Superlattice of three kinds of layer, with ε₁, ε₂, ε₃, ε₄, ε₅, ε₆ and ε₇

An infinite stack has layers of kinds A, B and C. A bracket is 1 if the layers that end at i match it, forwards or backwards, and 0 otherwise, where a dot matches any layer. The energy is the sum over i of w = ε₁[B] + ε₂[AB] + ε₃[AC] + ε₄[BC] + ε₅[A.B] + ε₆[ABA] + ε₇[ACB]. Bound the least energy per layer, E₀, over all sequences, for (ε₁, ε₂, ε₃, ε₄, ε₅, ε₆, ε₇) = (2, −2, 1, −1, 1, 2, 2), (−1, 1, 1, 1, −2, −1, −2) and (−1, 1, 1, −1, −2, −2, −2).

A sequence is a walk v → v′ on 9 states, the last two symbols, and w(x) is the cost of appending x. For any function u, u(v′) − u(v) telescopes, so E₀ ≥ min [w + u(v′) − u(v)] over all steps. Any cycle's mean cost is an upper bound, and the best u reaches the minimum mean cycle.

For (2, −2, 1, −1, 1, 2, 2), no step is cheaper than appending A to CB, so E₀ ≥ −2. Let fₖ(v) = min [w + fₖ₋₁(v′)], with f₀ = 0, be the least cost of k steps from v.

v | w(A) | w(B) | w(C) | f₁ | f₂ | f₃ | f₄
AA | 0 | 1 | 1 | 0 | 0 | 0 | −1
AB | 0 | 3 | −1 | −1 | −1 | −2 | −2
AC | 1 | 4 | 0 | 0 | 0 | −1 | −1
BA | 1 | 0 | 1 | 0 | −1 | −1 | −2
BB | −1 | 2 | −1 | −1 | −1 | −2 | −2
BC | 4 | 1 | 0 | 0 | −1 | −1 | −2
CA | 0 | 0 | 1 | 0 | −1 | −1 | −2
CB | −2 | 2 | −1 | −2 | −2 | −3 | −3
CC | 1 | 1 | 0 | 0 | −1 | −1 | −2

Cutting the walk into free pieces of k steps gives E₀ ≥ min fₖ/k = −2, −1, −1, −3/4. Karp's algorithm finds the cycle (ABCB), which gives E₀ ≤ −1/2, leaving gaps of 60%, 20%, 20%, 10%. Gaps are relative to the full range of the energy per layer, from the minimum to the maximum mean cycle, 5/2. Take u = min [fₖ + (1/2)k] over k = 0 to 4. Then no excess Δ = w + u(v′) − u(v) + 1/2 is negative:

v | u | Δ(A) | Δ(B) | Δ(C)
AA | 0 | 1/2 | 1 | 3/2
AB | −1/2 | 1 | 7/2 | 0
AC | 0 | 3/2 | 3 | 1/2
BA | 0 | 3/2 | 0 | 3/2
BB | −1/2 | 0 | 5/2 | 0
BC | 0 | 9/2 | 0 | 1/2
CA | 0 | 1/2 | 0 | 3/2
CB | −3/2 | 0 | 7/2 | 1
CC | 0 | 3/2 | 0 | 1/2

Δ vanishes along CB → BA → AB → BC → CB, which repeats (ABCB), so E₀ = (ε₁ + ε₂ + ε₄)/2 = −1/2. No other cycle ties. A cheapest fault, …(ABCB) ABCCB (ABCB)…, pays 1/2 on BC → CC. Now vary ε₄ alone. As E₀ is concave, certificates at the crossings and limits (not shown) prove the whole table.

a ground state | E₀ | range
(BC) | 1 + ε₄ | ε₄ ≤ −2
(ABCB) | ε₄/2 | −2 ≤ ε₄ ≤ 0
(A) | 0 | ε₄ ≥ 0

For (−1, 1, 1, 1, −2, −1, −2), no step is cheaper than appending B to AC, so E₀ ≥ −1 + 1 − 2 − 2 = −4.

v | w(A) | w(B) | w(C) | f₁ | f₂ | f₃ | f₄
AA | 0 | −2 | 1 | −2 | −5 | −6 | −8
AB | 0 | −3 | 1 | −3 | −4 | −6 | −8
AC | 1 | −4 | 0 | −4 | −5 | −6 | −8
BA | −2 | 0 | 1 | −2 | −4 | −7 | −8
BB | −1 | −1 | 1 | −1 | −3 | −5 | −8
BC | −3 | 0 | 0 | −3 | −3 | −6 | −8
CA | 0 | 0 | 1 | 0 | −3 | −5 | −6
CB | 1 | −1 | 1 | −1 | −2 | −4 | −6
CC | 1 | 0 | 0 | 0 | −1 | −2 | −4

So E₀ ≥ min fₖ/k = −4, −5/2, −7/3, −2. Karp's algorithm finds the cycle (AABB), which gives E₀ ≤ −2, leaving gaps of 67%, 17%, 11%, 0. Gaps are relative to the full range, 3. Take u = min [fₖ + 2k] over k = 0 to 4. Then no excess Δ = w + u(v′) − u(v) + 2 is negative:

v | u | Δ(A) | Δ(B) | Δ(C)
AA | −1 | 2 | 0 | 2
AB | −1 | 2 | 0 | 3
AC | −2 | 5 | 0 | 4
BA | −1 | 0 | 2 | 2
BB | 0 | 0 | 1 | 2
BC | −1 | 0 | 3 | 3
CA | 0 | 1 | 1 | 1
CB | 0 | 2 | 1 | 2
CC | 0 | 3 | 2 | 2

Δ vanishes along BB → BA → AA → AB → BB, which repeats (AABB), so E₀ = (ε₁ + ε₂ + 2ε₅)/2 = −2. No other cycle ties. A cheapest fault, …(AABB) B (AABB)…, pays 1 on BB → BB. Now vary ε₆ alone.

a ground state | E₀ | range
(AB) | (1 + ε₆)/2 | ε₆ ≤ −9
(AAB) | (ε₆ − 3)/3 | −9 ≤ ε₆ ≤ −3
(AABB) | −2 | ε₆ ≥ −3

For (−1, 1, 1, −1, −2, −2, −2), no step is cheaper than appending B to AC, so E₀ ≥ −1 − 1 − 2 − 2 = −6.

v | w(A) | w(B) | w(C) | f₁ | f₂ | f₃ | f₄
AA | 0 | −2 | 1 | −2 | −5 | −6 | −9
AB | −1 | −3 | −1 | −3 | −4 | −7 | −9
AC | 1 | −6 | 0 | −6 | −7 | −10 | −11
BA | −2 | 0 | 1 | −2 | −5 | −7 | −9
BB | −1 | −1 | −1 | −1 | −4 | −6 | −9
BC | −3 | −2 | 0 | −3 | −3 | −8 | −9
CA | 0 | 0 | 1 | 0 | −5 | −6 | −9
CB | 1 | −1 | −1 | −1 | −4 | −5 | −9
CC | 1 | −2 | 0 | −2 | −3 | −6 | −7

So E₀ ≥ min fₖ/k = −6, −7/2, −10/3, −11/4. Karp's algorithm finds the cycle (ACBC), which gives E₀ ≤ −9/4, leaving gaps of 115%, 38%, 33%, 15%. Gaps are relative to the full range, 13/4. Take u = min [fₖ + (9/4)k] over k = 0 to 4. Then no excess Δ = w + u(v′) − u(v) + 9/4 is negative:

v | u | Δ(A) | Δ(B) | Δ(C)
AA | −1/2 | 9/4 | 0 | 0
AB | −3/4 | 3/2 | 0 | 3/4
AC | −15/4 | 13/2 | 0 | 6
BA | −1/2 | 1/4 | 2 | 0
BB | 0 | 3/4 | 5/4 | 0
BC | −5/4 | 0 | 3/2 | 7/2
CA | −1/2 | 9/4 | 2 | 0
CB | 0 | 11/4 | 5/4 | 0
CC | 0 | 11/4 | 1/4 | 9/4

Δ vanishes along BC → CA → AC → CB → BC, which repeats (ACBC), so E₀ = (ε₁ + 2ε₃ + 2ε₄ + 2ε₅ + 2ε₇)/4 = −9/4. No other cycle ties. A cheapest fault, …(ACBC) ACBBC (ACBC)…, pays 5/4 on CB → BB. Now vary ε₂ alone.

a ground state | E₀ | range
(AB) | (2ε₂ − 3)/2 | ε₂ ≤ −5/2
(AAB) | (2ε₂ − 7)/3 | −5/2 ≤ ε₂ ≤ −1
(AABB) | (ε₂ − 5)/2 | −1 ≤ ε₂ ≤ 1/2
(ACBC) | −9/4 | ε₂ ≥ 1/2